Delsarte–Yudin bounds for 72 particles on the sphere S² with the harmonic contact repulsion max(0, 1 − r/0.8)²

N = 72 classical particles lie on the unit sphere in ℝ³, and r is the chord between two. The energy E sums max(0, 1 − r/0.8)² over all 2556 pairs, and E₀ is its minimum. Particles may coincide.

Bounds are rounded outwards (lower ones down, upper ones up). Gaps and the slack on the trial come from the printed bounds.

Write max(0, 1 − r/0.8)² as f(t), with t = x·y = 1 − r²/2. The zonal polynomials of S² are P₁ = t, P₂ = (3t² − 1)/2, P₃ = (5t³ − 3t)/2, P₄ = (35t⁴ − 30t² + 3)/8, P₅ = (63t⁵ − 70t³ + 15t)/8, … By the addition theorem, each structure factor S_k = 1 + (1/36) Σ_pairs P_k(t) is a sum of squares. For h = Σ c_k P_k,
E = 2592 c₀ − 36 h(1) + Σ_pairs (f − h) + 36 Σ_(k≥1) c_k S_k,
so E₀ ≥ 2592 c₀ − 36 h(1) if h ≤ f and c₁, c₂, … ≥ 0. Numerically f = 0.0267 + 0.0749 P₁ + 0.109 P₂ + 0.125 P₃ + 0.122 P₄ + 0.104 P₅ + 0.0794 P₆ + 0.0547 P₇ + 0.0352 P₈ + … No coefficient with 1 ≤ k ≤ 20 is below −10⁻⁵.

Linear programs find h, and interval arithmetic proves h ≤ f. The dual optimum (uncertified) gives a particle w partners at each contact point t, and its first negative S_k shows the least degree worth trying next. Up to degree 4 nothing beats h = 0 noticeably.
degree | t (w) with w ≥ 0.01 | f(t) | lower bound | next S_k ≤ −0.002 (k ≤ 30) | seconds
5 | −0.778 (19.7), −0.016 (31.5), 0.747 (19.8) | 0, 0, 0.012 | 8.7 | S₆ = −21 | 0.1
7 | −0.864 (12.3), −0.352 (23), 0.315 (23.1), 0.83 (12.6) | 0, 0, 0, 0.074 | 33.26 | S₈ = −18 | 0.07
9 | −0.919 (7.4), −0.6 (15), −0.128 (18.1), 0.359 (16.1), 0.726 (9.9), 0.915 (4.5) | 0, 0, 0, 0, 0.006, 0.235 | 40.40 | S₁₀ = −3.1 | 0.09
12 | −1 (1), …, −0.129 (17.4), 0.348 (16.1), 0.725 (10.4), 0.919 (4.3) | 0, …, 0, 0, 0.005, 0.247 | 40.47 | S₁₃ = −15 | 0.2
30 | −0.973 (2.7), …, 0.51 (3.6), 0.716 (8), 0.81 (1), 0.913 (4.6) | 0, …, 0, 0.003, 0.053, 0.229 | 41.107 | – | 0.2

The best of 300 descents has, numerically, the point group C2, 36 kinds of site and the Delaunay coordinations 5 (×20), 6 (×44), 7 (×8), with t from −0.999 to 0.934. Its S_k start 2.6×10⁻⁶, 3.4×10⁻⁵, 5.5×10⁻⁵, 6.6×10⁻⁵, 0.00038, 0.0040, 0.0054, 0.0013. Its verified energy gives 41.107 ≤ E₀ ≤ 41.609. Random positions average 68.16, so the correlation energy (the amount that the upper bound saves) is 26.55. Relative to the correlation energy, the gap is 124% at degree 5, 31% at 7, 4.6% at 9, 4.3% at 12 and 1.9% at 30.

A short certificate is exactly
h = 0.024191 + 0.06849 P₁ + 0.09996 P₂ + 0.11357 P₃ + 0.10822 P₄ + 0.08858 P₅ + 0.06156 P₆ + 0.0355 P₇ + 0.01554 P₈ + 0.00438 P₉,
with h ≤ f proved on 31 subintervals. It has h(1) = 0.619991 against f(1) = 1, so E₀ ≥ 40.38. Its slack on the trial is 1.23. From unrounded values, the S_k supply 1.7% of that. The table shares out the rest, assigning the trial's pairs to the nearest local minimum of f − h.
t | P₁, P₂, P₃, P₄, P₅, P₆, P₇, P₈, P₉ | f | h | pairs | share of slack
−0.919 | −0.919, 0.767, −0.562, 0.329, −0.094, −0.116, 0.278, −0.377, 0.408 | 0 | −0.000009 | 287 | 4.6%
−0.599 | −0.599, 0.038, 0.361, −0.407, 0.15, 0.174, −0.323, 0.21, 0.049 | 0 | −0.000009 | 533 | 5.3%
−0.129 | −0.129, −0.475, 0.188, 0.314, −0.223, −0.209, 0.241, 0.124, −0.245 | 0 | −0.000006 | 688 | 10.8%
0.359 | 0.359, −0.307, −0.423, −0.036, 0.315, 0.237, −0.112, −0.283, −0.092 | 0 | −0.000010 | 504 | 14.7%
0.726 | 0.726, 0.291, −0.132, −0.386, −0.399, −0.209, 0.06, 0.265, 0.309 | 0.005574 | 0.005570 | 343 | 47.6%
0.915 | 0.915, 0.756, 0.543, 0.302, 0.063, −0.145, −0.301, −0.39, −0.406 | 0.234849 | 0.234848 | 201 | 15.3%

The same h gives E₀ ≥ 0.0120955N² − 0.3099955N for every N.
N | lower | upper
70 | 37.56 | 38.80
71 | 38.96 | 40.20
72 | 40.38 | 41.609
73 | 41.82 | 43.08
74 | 43.29 | 44.55